Choosing N-representability conditions beyond P, Q and G: 8 electrons in 7 orbitals of [NC···H···H]⁻ with H1 1.46 Å from C and 0.89 Å from H4

The reacting complex [NC···H···H]⁻, with H1 1.46 Å from C and 0.89 Å from H4, in a straight line. It lies along z. Bond lengths in Å: C–N 1.14. We keep 8 electrons in 7 localized RHF/def2-SVP orbitals, and freeze the other 8. Filled in the mean field: 1 = sp(C), 2 = πx(C–N), 3 = πy(C–N), 4 = σ(H1–H4). Empty: 5 = πx*(C–N), 6 = πy*(C–N), 7 = σ*(C–H1–H4).

H = Σ h_pq E_pq + ½ Σ (pq|rs)(E_pq E_rs − δ_qr E_ps), where E_pq = a_p†a_q + b_p†b_q, and a and b annihilate up and down electrons. Our bounds are for this finite model, defined by these rounded integrals, with h_pq = h_qp, (pq|rs) = (qp|rs) = (rs|pq) and all others zero. Repulsion integrals under 2 were replaced by their mean field. All energies are in millihartree.
h11 = −3016, h22 = −2812, h33 = −2812, h44 = −2256, h55 = −2547, h66 = −2547, h77 = −1929, h14 = −182, h17 = −212, h25 = −131, h36 = −131, h47 = 290
(11|11) = 619, (11|22) = 378, (11|33) = 378, (11|44) = 322, (11|55) = 453, (11|66) = 453, (11|77) = 455, (22|22) = 528, (22|33) = 484, (22|44) = 190, (22|55) = 519, (22|66) = 482, (22|77) = 256, (33|33) = 528, (33|44) = 190, (33|55) = 482, (33|66) = 519, (33|77) = 256, (44|44) = 600, (44|55) = 214, (44|66) = 214, (44|77) = 555, (55|55) = 554, (55|66) = 511, (55|77) = 301, (66|66) = 554, (66|77) = 301, (77|77) = 632
(12|12) = 23, (13|13) = 23, (14|14) = 15, (15|15) = 54, (16|16) = 54, (17|17) = 78, (23|23) = 22, (25|25) = 144, (26|26) = 14, (27|27) = 4, (35|35) = 14, (36|36) = 144, (37|37) = 4, (47|47) = 130, (56|56) = 22, (57|57) = 10, (67|67) = 10
(11|14) = 28, (11|17) = 84, (11|25) = 111, (11|36) = 111, (11|47) = −86, (22|17) = 67, (22|25) = −51, (22|36) = −44, (22|47) = −37, (33|17) = 67, (33|25) = −44, (33|36) = −51, (33|47) = −37, (44|14) = 11, (44|17) = −82, (44|25) = 38, (44|36) = 38, (44|47) = 17, (55|14) = 4, (55|17) = 87, (55|25) = −10, (55|36) = −11, (55|47) = −47, (66|14) = 4, (66|17) = 87, (66|25) = −11, (66|36) = −10, (66|47) = −47, (77|14) = 36, (77|17) = −59, (77|25) = 67, (77|36) = 67, (77|47) = −70
(12|15) = 34, (12|27) = 8, (12|57) = 13, (13|16) = 34, (13|37) = 8, (13|67) = 13, (14|17) = −12, (14|25) = 4, (14|36) = 4, (14|47) = −40, (15|27) = 12, (15|45) = −3, (15|57) = 21, (16|37) = 12, (16|46) = −3, (16|67) = 21, (17|25) = 28, (17|36) = 28, (17|47) = 6, (23|26) = −3, (23|35) = −3, (23|56) = 19, (25|36) = 116, (25|47) = −14, (26|35) = 14, (27|57) = 6, (36|47) = −14, (37|67) = 6, (45|57) = −2, (46|67) = −2

How cheaply can we bound the energy E of the lowest singlet to within 2? The variational 2-RDM (two-electron reduced density matrix) lower bound, or bootstrap, is a semidefinite program. Its unknowns are the one- and two-body moments (expectation values), and it minimizes ⟨H⟩ under conditions that the true state meets. The moments that it finds, the minimizer, need not be those of any state. They can be taken real, and averaged over spin rotations and the changes of orbitals' signs that leave H unchanged. We start with the sum rules ⟨N⟩ = 8, ⟨E_pq N⟩ = 8⟨E_pq⟩ and ⟨S²⟩ = 0, and with ⟨O†O⟩ ≥ 0 for every O that removes two electrons (the P condition), adds two (Q) or moves one (G). At each step we try further conditions, going on to larger ones, up to a limit, if none gains much. We shortlist them by their results, and from that list keep the cheapest that meets the target, or else the cheapest that gains at least half as much as the best.

For orbital 1, say, α1 = a1†a1, β1 = b1†b1, α1′ = 1 − α1, n1 = E11, m1 = 2 − n1, S1 is its spin, and z1 and s1 project on zero and single occupation. A configuration lists the number of electrons in each orbital. The upper bound comes from a truncated configuration-interaction (CI) trial state, here multireference CISD (up to two electrons moved from 2222000 or 2112110), at −12003.62. Its main configurations, with their weights rounded down, are 2222000 93.6%, 2112110 2.0%, 2022200 1.3%, 2202020 1.3%, 2220002 0.57%, 0222200 0.16%. We build several such states with the help of full CI, which is affordable here, and pick one with a small error. Full CI also guides the search, by showing how much is left to gain. Numbers are computed in floating point unless they are called proved. Proved bounds are rounded outwards. Unproved energies and gains can be off by 1 in their last digit, as we round them so that they add up. Working uses the printed numbers, an expectation value given without working uses the unrounded moments, and a 0 may be a small number rounded.

Step 1. P, Q and G give −12014.16, which leaves a gap of 10.54. We show a few of the moments, rounded, in units of 10⁻⁴. We mostly pick ones that differ a lot from the trial state's, or that a test below depends on.
moment | meaning | trial state | minimizer
m1 | holes in sp(C) | 118 | 218
m1n5 | holes in sp(C) times electrons in πx*(C–N) | 84 | 302
m1n6 | holes in sp(C) times electrons in πy*(C–N) | 84 | 302
m1n7 | holes in sp(C) times electrons in σ*(C–H1–H4) | 74 | 242
m4n7 | holes in σ(H1–H4) times electrons in σ*(C–H1–H4) | 241 | 347
E52² | a pair from πx(C–N) to πx*(C–N) | −2345 | −2616
E63² | a pair from πy(C–N) to πy*(C–N) | −2345 | −2616
Against the trial state, the minimizer changes the terms of H that move no electrons by +15.5. Among the others, it saves most on moving a pair from πx(C–N) to πx*(C–N) (−3.9), then a pair from πy(C–N) to πy*(C–N) (−3.9), then two electrons from πx(C–N) and πy(C–N) to πx*(C–N) and πy*(C–N) (−3.9).
With K = n5 + n6 + n7 electrons excited, ⟨K(K − 1)⟩/⟨K⟩ would be 1 for double excitations alone. It is 1.09 in the trial state and 1.58 in the minimizer, whose excitations come in larger bunches.

Erdahl's T1 condition is ⟨O†O + OO†⟩ ≥ 0 for any sum O of products of three annihilators. The three-body terms cancel. T2 is like T1, but for products of a creator followed by two annihilators. The negative eigenvalues of the whole T1 matrix, over spin orbitals, add up to −1760 in those units, with most weight on products of the orbitals 156 (16%), 147 (14%), 247 (6%) and 347 (6%). Those of T2 add up to −8071, led by 1†23 (4%), 2†16 (4%), 3†15 (4%) and 7†17 (3%).

To find the numbered tests, we scan thousands of simple inequalities at the minimizer, and pick a few that it breaks, favouring short ones with a large estimated gain. For contrast, we sometimes add one that it meets.

(1) X = α1′ + α4′ − α7 takes integer values, so X(X − 1) ≥ 0.
⟨½X(X − 1)⟩ = ⟨α7 + α1′α4′ − α1′α7 − α4′α7⟩ = 108 + 17 − 61 − 88 = −24, which is impossible. The trial state gives 3.4.

T2′ extends T2 by letting each of its two squares add its own single annihilators, on any of the same orbitals, to O. Braces limit O to some orbitals. Three sets in braces give the orbitals for each of O's three factors. We can ask that a few orbitals have a positive reduced density matrix, with only the electron numbers and spins that the other orbitals can complete. Its higher moments are new unknowns, shared with any other condition on those orbitals.
A condition's cost is its number of Lagrange multipliers: one for an equation or inequality, and r(r + 1)/2 for each spin block with r rows, which makes 3724 for P, Q and G. Its least eigenvalue is that of its matrix at the current minimizer, in the moments' units, with a row for each distinct product of operators. Its gain is the rise in the bound when we add it and solve again. A density matrix has a row for each allowed state. Higher moments are chosen to make the least eigenvalue as large as possible, even where kept conditions share them.
To search for good orbitals for a type of condition, we estimate the gains of many choices, solve with up to three of the most promising, and list the best. Other candidates may just take the orbitals of a numbered test. In all we solve with 13 conditions, and list 6.
condition | cost | least eigenvalue | gain
T1 on {7}{1,4}{1,4,7} | 22 | −25 | 1.58
(1) for every choice of orbitals | 35 | – | 0.94
T2 on {1,4} | 39 | −2.6 | 0.01
T2 on {1,7}†{1,7}{3,6} | 172 | −52 | 1.20
density matrices of {1,2,5}, {1,3,5} and {1,4,7} | 315 | −2.2 | 3.45
T2′ on {1,7}†{1,7}{3,6} | 336 | −57 | 1.21
We keep the density matrices of {1,2,5}, {1,3,5} and {1,4,7}, and the gap falls to 7.09.

Step 2.
moment | meaning | trial state | minimizer
z1 | sp(C) empty | 48 | 86
m1m3 | holes in sp(C) times holes in πy(C–N) | 14 | 129
m1n6 | holes in sp(C) times electrons in πy*(C–N) | 84 | 239
m1n7 | holes in sp(C) times electrons in σ*(C–H1–H4) | 74 | 157
E52E63 | electrons from πx(C–N) to πx*(C–N) and from πy(C–N) to πy*(C–N) | −2773 | −2990
⟨K(K − 1)⟩/⟨K⟩ is 1.46, against 1.09 in the trial state.

The negative eigenvalues of T1 add up to −1039, led by 156 (15%), 147 (6%), 247 (5%) and 356 (4%). Those of T2 add up to −5345, led by 2†16 (4%), 3†15 (3%), 1†23 (3%) and 3†16 (3%).

(2) This tests the amplitude for moving two electrons from πx(C–N) and πx*(C–N) to sp(C) and σ*(C–H1–H4) with the T1 operators u = a1a4a7, v = a2a4a5 and w = a3a4a6, writing (u,v) for ⟨u†v + vu†⟩.
(u,u) = ⟨α1α4α7 + α1′α4′α7′⟩ = ⟨α7 + α1′α4′ − α1′α7 − α4′α7⟩ = 106 + 3 − 39 − 70 = 0
(v,v) = ⟨α2α4α5 + α2′α4′α5′⟩ = ⟨α5 + α2′α4′ − α2′α5 − α4′α5⟩ = 329 + 2 − 290 − 10 = 31
(w,w) = ⟨α3α4α6 + α3′α4′α6′⟩ = ⟨α6 + α3′α4′ − α3′α6 − α4′α6⟩ = 326 + 13 − 292 − 10 = 37
(u,v) = ⟨a1†a7†a5a2⟩ = −13
(u,w) = ⟨a1†a7†a6a3⟩ = −9
(v,w) = ⟨a3†a6†a5a2⟩ = −2
For O = 4u + v + w, (O,O) = 16(0) + 31 + 37 + 8(−13) + 8(−9) + 2(−2) = −112, which is impossible. The trial state gives 10.

(3) W = S1·S3 − 3 S1·S6 vanishes unless sp(C) has an unpaired electron. If only orbital 3 has one too, W ≥ −¾, and if only 6 has, W ≥ −¾. If both have, W is −½ in the quartet and ½ ± ½√13 in the doublets. So, rounding down, W ≥ −(11/8) s1.
⟨(11/8) s1 + S1·S3 − 3 S1·S6⟩ = (11/8)(13) + (−10) − 3(10) ≈ −22.1, which is impossible. The trial state gives 18.2.

Doublet or quartet limits O to that spin.
We solve with 25 conditions, and list 11.
condition | cost | least eigenvalue | gain
(2) alone | 1 | – | 0.27
T1 on {7}{1,4}{1,4,7} | 22 | 0 | 0.00
T2 on {1,6} | 39 | −7.8 | 0.01
T2 on {1,7}†{1}{2,5} | 46 | −28 | 0.32
T2′ on {1}†{1}{3,6} | 58 | −13 | 0.06
(3) for every choice of orbitals | 210 | – | 0.02
T1 on {4}{1,2,3}{5,6,7} | 216 | −11 | 0.39
T1 on {1,3,6,7} | 220 | −25 | 0.16
T2′ on {1,3,6} | 606 | −17 | 0.12
T2 on {1,7}†{1,7}{2,3,5,6} | 664 | −39 | 1.40
quartet T2 on {1,2,5,7}†{1,2,4}{2,4,5,7} | 666 | −27 | 0.64
The last addition has cut the gain of T1 on {7}{1,4}{1,4,7} from 1.58 to 0.00. We keep T2 on {1,7}†{1,7}{2,3,5,6}, and the gap falls to 5.69.

Step 3.
moment | meaning | trial state | minimizer
m1m3 | holes in sp(C) times holes in πy(C–N) | 14 | 139
m3n6 | holes in πy(C–N) times electrons in πy*(C–N) | 818 | 975
n6n7 | electrons in πy*(C–N) times electrons in σ*(C–H1–H4) | 17 | 138
E61² | a pair from sp(C) to πy*(C–N) | −781 | −931
E52E63 | electrons from πx(C–N) to πx*(C–N) and from πy(C–N) to πy*(C–N) | −2773 | −2955
⟨K(K − 1)⟩/⟨K⟩ is 1.44, against 1.09 in the trial state.

The negative eigenvalues of T1 add up to −676, led by 366 (8%), 147 (8%), 156 (7%) and 336 (6%). Those of T2 add up to −4075, led by 3†15 (4%), 1†23 (3%), 2†16 (3%) and 3†16 (3%).

(4) This tests the amplitude for moving a pair from sp(C) to πy*(C–N) with the T1 operators u = a3a6b6, v = a2b5a6, w = a3a5b5 and x = a1b1a3.
(u,u) = ⟨α3α6β6 + α3′α6′β6′⟩ = ⟨α3′ − α3′α6 − α3′β6 + α6β6⟩ = 5
(v,v) = ⟨α2β5α6 + α2′β5′α6′⟩ = ⟨α2′ − α2′β5 − α2′α6 + β5α6⟩ = 158
(w,w) = ⟨α3α5β5 + α3′α5′β5′⟩ = ⟨α3′ − α3′α5 − α3′β5 + α5β5⟩ = 340
(x,x) = ⟨α1β1α3 + α1′β1′α3′⟩ = ⟨1 − α1′ − β1′ − α3′ + α1′β1′ + α1′α3′ + β1′α3′⟩ = 9663
(u,v) = ⟨−a3†b6†b5a2⟩ = 37
(u,w) = ⟨a6†b6†b5a5⟩ = 54
(u,x) = ⟨a6†b6†b1a1⟩ = −466
(v,w) = ⟨−a2†a6†a5a3⟩ = 225
(v,x) = 0
(w,x) = ⟨a5†b5†b1a1⟩ = −459
For O = 17u − 8v + 4w + x, (O,O) = 289(5) + 64(158) + 16(340) + 9663 − 272(37) + 136(54) + 34(−466) − 64(225) − 16(0) + 8(−459) = −9976, which is impossible. The trial state gives 1610.

We solve with 22 conditions, and list 11.
condition | cost | least eigenvalue | gain
(4) with any coefficients | 10 | −28 | 0.21
density matrices of {1,3,6}, {1,4,5} and {1,4,6} | 315 | −1.4 | 0.16
T2 on {1,3,6} | 423 | −5.8 | 0.02
T2′ on {2,3}†{5,6}{2,3,5} | 520 | −27 | 0.27
quartet T2 on {1,2,5,7}†{1,2,4}{2,4,5,7} | 666 | −5.8 | 0.02
T1 on {1,5,6}{1,2,3,5}{1,2,3,6} | 796 | −45 | 0.58
T2 on {1,3,6}†{2,5}{1,3,7} | 837 | −25 | 0.34
T1 on {1,2,3,5,6} | 875 | −45 | 0.59
density matrices of {1,3,6,7} and {2,3,5,6} | 1804 | −1.2 | 1.94
T1 on {1,5,6}{1,2,3,5}{2,3,5,6,7} | 1901 | −49 | 1.12
T2′ on {1,2,3,6}†{5,6}{1,2,3} | 2011 | −31 | 0.54
We keep the density matrices of {1,3,6,7} and {2,3,5,6}, and the gap falls to 3.75.

Step 4. The unit is now 10⁻⁵.
moment | meaning | trial state | minimizer
m1m2 | holes in sp(C) times holes in πx(C–N) | 137 | 864
m1n7 | holes in sp(C) times electrons in σ*(C–H1–H4) | 743 | 1119
m4n7 | holes in σ(H1–H4) times electrons in σ*(C–H1–H4) | 2407 | 2772
n5n7 | electrons in πx*(C–N) times electrons in σ*(C–H1–H4) | 167 | 965
E52E63 | electrons from πx(C–N) to πx*(C–N) and from πy(C–N) to πy*(C–N) | −27730 | −28554
Against the trial state, the minimizer changes the terms of H that move no electrons by +7.5. Among the others, it saves most on moving two electrons from πx(C–N) and πy(C–N) to πx*(C–N) and πy*(C–N) (−1.8), then a pair from πx(C–N) to πx*(C–N) (−1.6), then a pair from πy(C–N) to πy*(C–N) (−1.4).

The negative eigenvalues of T1 add up to −2920, led by 156 (18%), 247 (9%), 147 (9%) and 256 (8%). Those of T2 add up to −14311, led by 2†15 (6%), 5†47 (5%), 3†15 (3%) and 2†25 (3%).

(5) This tests the amplitude for moving two electrons from πy(C–N) and πy*(C–N) to sp(C) and σ*(C–H1–H4) with the T1 operators u = a1a4a7 and v = a3a4a6.
(u,u) = ⟨α1α4α7 + α1′α4′α7′⟩ = ⟨α7 + α1′α4′ − α1′α7 − α4′α7⟩ = 1009 + 22 − 308 − 717 = 6
(v,v) = ⟨α3α4α6 + α3′α4′α6′⟩ = ⟨α6 + α3′α4′ − α3′α6 − α4′α6⟩ = 3047 + 36 − 2695 − 68 = 320
(u,v) = ⟨a1†a7†a6a3⟩ = −82
For O = 4u + v, (O,O) = 16(6) + 320 + 8(−82) = −240, which is impossible. The trial state gives 391.

(6) The spin of πx(C–N) can couple to σ*(C–H1–H4) only while that holds one electron, and S2·S7 is −¾ in a singlet and ¼ in a triplet. So S2·S7 ≤ ¼ s7.
⟨¼ s7 − S2·S7⟩ = ¼(371) − 82 = 10.75, so it holds. The trial state gives 41.

We solve with 21 conditions, and list 12. From a long list like this one we also drop some at random, but never the best of all.
condition | cost | least eigenvalue | gain
(6) for every choice of orbitals | 42 | – | 0.00
T1 on {4}{1,3}{6,7} | 46 | −14 | 0.02
T2 on {2,5}†{4}{1,4,7} | 65 | −113 | 0.08
density matrices of {1,2,3}, {1,2,4}, {1,2,6} and {1,4,5} | 420 | −8.6 | 0.04
T2 on {1,4,5} | 423 | −34 | 0.00
density matrix of {1,2,5,7} | 902 | −4.4 | 0.65
T1 on {1,5,6}{1,2,3,5}{2,3,5,6,7} | 1901 | −137 | 0.25
quartet T2 on {1,2,3,5,6,7} | 4095 | −109 | 0.42
all of T1 | 6958 | −188 | 0.51
T2′ on {1,2,3,5,6}†{1,2,5}{1,2,3,5,6,7} | 12708 | −345 | 0.49
T2′ on {1,2,3,5,6,7}†{1,2,3,6,7}{2,3,5,6,7} | 27531 | −327 | 1.13
T2 on {1,2,3,4,5,6,7}†{1,2,3,5}{1,2,3,6,7} | 28504 | −250 | 0.80
We keep the density matrix of {1,2,5,7}, and the gap falls to 3.10.

Step 5. The unit is now 10⁻⁴.
moment | meaning | trial state | minimizer
m1 | holes in sp(C) | 118 | 148
n5 | electrons in πx*(C–N) | 561 | 603
m2n5 | holes in πx(C–N) times electrons in πx*(C–N) | 818 | 871
S2·S5 | spin correlation of πx(C–N) and πx*(C–N) | −145 | −151
E52² | a pair from πx(C–N) to πx*(C–N) | −2345 | −2447

The negative eigenvalues of T1 add up to −59, led by 147 (25%), 256 (17%), 356 (17%) and 255 (9%). Those of T2 add up to −384, led by 2†25 (4%), 3†36 (4%), 5†25 (4%) and 6†36 (4%).

(7) This tests the amplitude for moving two electrons from πx(C–N) and πx*(C–N) to sp(C) and σ*(C–H1–H4) with the T1 operators u = a2a5a6, v = a1a6a7 and w = a2a3a5.
(u,u) = ⟨α2α5α6 + α2′α5′α6′⟩ = ⟨α2′ − α2′α5 − α2′α6 + α5α6⟩ = 277 − 268 − 51 + 44 = 2
(v,v) = ⟨α1α6α7 + α1′α6′α7′⟩ = ⟨α1′ − α1′α6 − α1′α7 + α6α7⟩ = 74 − 29 − 29 + 9 = 25
(w,w) = ⟨α2α3α5 + α2′α3′α5′⟩ = ⟨α5 + α2′α3′ − α2′α5 − α3′α5⟩ = 302 + 41 − 268 − 51 = 24
(u,v) = ⟨−a1†a7†a5a2⟩ = 8
(u,w) = ⟨a6†a3α2′ − a6†a3α5⟩ = −16 − (−11) = −5
(v,w) = 0
For O = 4u − v + w, (O,O) = 16(2) + 25 + 24 − 8(8) + 8(−5) − 2(0) = −23, which is impossible. The trial state gives 8.3. Mixing in 23/31.3 ≈ 73% of the trial state would repair it, so alone it can close at most that much of the gap.

condition | cost | least eigenvalue | gain
(7) alone | 1 | – | 0.01
(7) with any coefficients | 6 | −1.3 | 0.01
all of T1 | 6958 | −4.6 | 0.24
T2′ on {1,2,3,4,6,7}†{1,5,6}{1,2,5,6,7} | 11355 | −8.6 | 0.58
T2 on {1,2,3,5,6,7} | 27531 | −10 | 0.36
T2′ on {1,2,3,5,6,7}†{1,2,3,6,7}{2,3,5,6,7} | 27531 | −11 | 0.56
T2′ on {1,2,3,5,6,7}†{2,3,5,6,7}{1,2,3,4,5,6} | 46041 | −14 | 0.99
We keep T2′ on {1,2,3,4,6,7}†{1,5,6}{1,2,5,6,7}, and the gap falls to 2.52.

Step 6.
moment | meaning | trial state | minimizer
m1 | holes in sp(C) | 118 | 143
n5 | electrons in πx*(C–N) | 561 | 604
n6 | electrons in πy*(C–N) | 561 | 600
E63² | a pair from πy(C–N) to πy*(C–N) | −2345 | −2438
E74² | a pair from σ(H1–H4) to σ*(C–H1–H4) | −1503 | −1603

The negative eigenvalues of T1 add up to −65, led by 147 (23%), 457 (13%), 356 (11%) and 366 (10%). Those of T2 add up to −408, led by 4†34 (4%), 4†45 (4%), 4†46 (4%) and 4†24 (4%).

condition | cost | least eigenvalue | gain
all of T1 | 6958 | −5.7 | 0.17
T2 on {3,4,5,6,7} | 9150 | −2.8 | 0.01
T2′ on {1,2,3,5,6,7}†{2,3,5,6,7}{1,2,3,4,5,6} | 46041 | −9.5 | 0.41
T2 on {1,2,3,5,6,7}†{1,2,3,5,6,7}{1,2,3,4,5,6,7} | 49617 | −11 | 0.38
We keep T2′ on {1,2,3,5,6,7}†{2,3,5,6,7}{1,2,3,4,5,6}, and the gap falls to 2.11.

We stop here, as the conditions have grown too costly.

These six additions cost 61081, and fall short of the target. Leaving out each addition in turn would lose 0.45, 0.00, 0.12, 0.03, 0.00 and 0.41. For comparison, P, Q and G would leave 4.55 with all of T1 at a cost of 6958, or 1.68 with all of T2′ at a cost of 74781.

For the conditions that we kept, the Lagrange multipliers write H as a constant plus terms with nonnegative expectation values (a sum-of-squares certificate, too long to print). Rounding them and the trial state, checking in exact arithmetic and rounding the result outwards proves −12005.73 ≤ E ≤ −12003.62.
Evaluating the certificate in the trial state shows where the remaining gap is, rounded so as to add up: 0.10 in P, 0.13 in Q, 0.62 in G, 0.31 in the density matrices of {1,2,5}, {1,3,5} and {1,4,7}, 0.19 in the density matrices of {1,3,6,7} and {2,3,5,6}, 0.06 in the density matrix of {1,2,5,7}, 0.03 in T2′ on {1,2,3,4,6,7}†{1,5,6}{1,2,5,6,7} and 0.67 in T2′ on {1,2,3,5,6,7}†{2,3,5,6,7}{1,2,3,4,5,6}. The other condition has under 0.01. Full CI gives −12004.64, so 1.02 of the gap is the trial state's own error.